Testing whether energies add for a well with exponential walls

(a) A particle on the line has H = −d²/dx² + V with V = (1/4)e^(−2x) − 2e^(−x) + 2e^x + 9e^(2x) (ħ²/2m = 1). E₀ is its lowest energy. Put y = e^(−x) > 0, so that y′ = −y and V = y²/4 − 2y + 2/y + 9/y². Let e₁ and e₂ be the corresponding energies with V replaced by V₁ = y²/8 + 2/y and by V₂ = y²/8 − 2y + 9/y². Prove or refute the claim E₀ ≥ e₁ + e₂.
(b) As in (a), with V = (1/4)e^(−2x) − 9e^(−x) + 2e^x + 9e^(2x) (which becomes y²/4 − 9y + 2/y + 9/y²) and V₂ = y²/8 − 9y + 9/y².

Bounds are rounded outwards (lower ones down, upper ones up). Percentages and bounds on e₁ + e₂ come from the rounded numbers as printed.

(a) Adding the two Hamiltonians counts the kinetic energy twice, so the claim is not automatic. For real W(x), integrating ‖ψ′ + Wψ‖² by parts gives H = A†A + U, with A = d/dx + W and U = V + W′ − W². As A†A ≥ 0, H ≥ inf U, and a number lies under U if the difference can be written with no negative term.

For V₁. Take ψ = φ = y² e^(−y), so that ψ′/φ = y − 2. Averaging over the normalized φ², ⟨yⁿ⁺¹⟩/⟨yⁿ⟩ = (n + 4)/2, so ⟨1/y⟩ = 2/3, ⟨y⟩ = 2 and ⟨y²⟩ = 5. Then
  kinetic = ⟨y² − 4y + 4⟩ = 5 − 8 + 4 = 1
  potential = ⟨y²/8 + 2/y⟩ = 5/8 + 4/3 = 47/24
and e₁ ≤ 1 + 47/24 = 71/24 < 2.96.

For V₂. Take ψ = φ = y^(14/5) e^(−2y/5), so that ψ′/φ = 2y/5 − 14/5. Averaging over the normalized φ², ⟨yⁿ⁺¹⟩/⟨yⁿ⟩ = (5n + 28)/4, so ⟨1/y²⟩ = 8/207, ⟨y⟩ = 7 and ⟨y²⟩ = 231/4. Then
  kinetic = ⟨4y²/25 − 56y/25 + 196/25⟩ = 231/25 − 392/25 + 196/25 = 7/5
  potential = ⟨y²/8 − 2y + 9/y²⟩ = 231/32 − 14 + 8/23 = −4735/736
and e₂ ≤ 7/5 − 4735/736 = −18523/3680 < −5.03.

For V. With W = by + a, U = (1/4 − b²)y² − (2ab + b + 2)y − a² + 2/y + 9/y², and inf U is largest near a = 1.94 and b = −0.500. For W = 2 − y/2,
  W′ = y/2 and W² = y²/4 − 2y + 4
  U = y/2 − 4 + 2/y + 9/y²
  y²(U + 1) = y³/2 − 3y² + 2y + 9 = (1/2)y(y − 4)² + (y − 3)² ≥ 0
so E₀ ≥ −1.

So e₁ + e₂ ≤ −2.07 < −1.00 ≤ E₀, and the claim is true here. Numerically (uncertified) e₁ ≈ 2.828, e₂ ≈ −5.047 and E₀ ≈ −0.325, so the sum is off by 69% of the zero-point energy (2.73).

(b) For V₁. Take ψ = φ = y² e^(−y), so that ψ′/φ = y − 2. Averaging over the normalized φ², ⟨yⁿ⁺¹⟩/⟨yⁿ⟩ = (n + 4)/2, so ⟨1/y⟩ = 2/3, ⟨y⟩ = 2 and ⟨y²⟩ = 5. Then
  kinetic = ⟨y² − 4y + 4⟩ = 5 − 8 + 4 = 1
  potential = ⟨y²/8 + 2/y⟩ = 5/8 + 4/3 = 47/24
and e₁ ≤ 1 + 47/24 = 71/24 < 2.96.

For V₂. Take ψ = φ = y^(35/3) e^(−y/3), so that ψ′/φ = y/3 − 35/3. Averaging over the normalized φ², ⟨yⁿ⁺¹⟩/⟨yⁿ⟩ = (3n + 70)/2, so ⟨1/y²⟩ = 1/1072, ⟨y⟩ = 35 and ⟨y²⟩ = 2555/2. Then
  kinetic = ⟨y²/9 − 70y/9 + 1225/9⟩ = 2555/18 − 2450/9 + 1225/9 = 35/6
  potential = ⟨y²/8 − 9y + 9/y²⟩ = 2555/16 − 315 + 9/1072 = −83243/536
and e₂ ≤ 35/6 − 83243/536 < −149.47.

For V. With W = ay, U = (1/4 − a²)y² − (a + 9)y + 2/y + 9/y², and inf U is largest near a = −0.0277. For W = −y/20,
  W′ = y/20 and W² = y²/400
  U = 99y²/400 − 179y/20 + 2/y + 9/y²
  y²(U + 81) = 99y⁴/400 − 179y³/20 + 81y² + 2y + 9 = (99/400)y²(y − 1790/99)² + 35y²/396 + 2y + 9 ≥ 0
so E₀ ≥ −81.

So e₁ + e₂ ≤ −146.51 < −81.00 ≤ E₀, and the claim is true here. Numerically (uncertified) e₁ ≈ 2.828, e₂ ≈ −149.514 and E₀ ≈ −72.088, so the sum is off by 851% of the zero-point energy (8.77).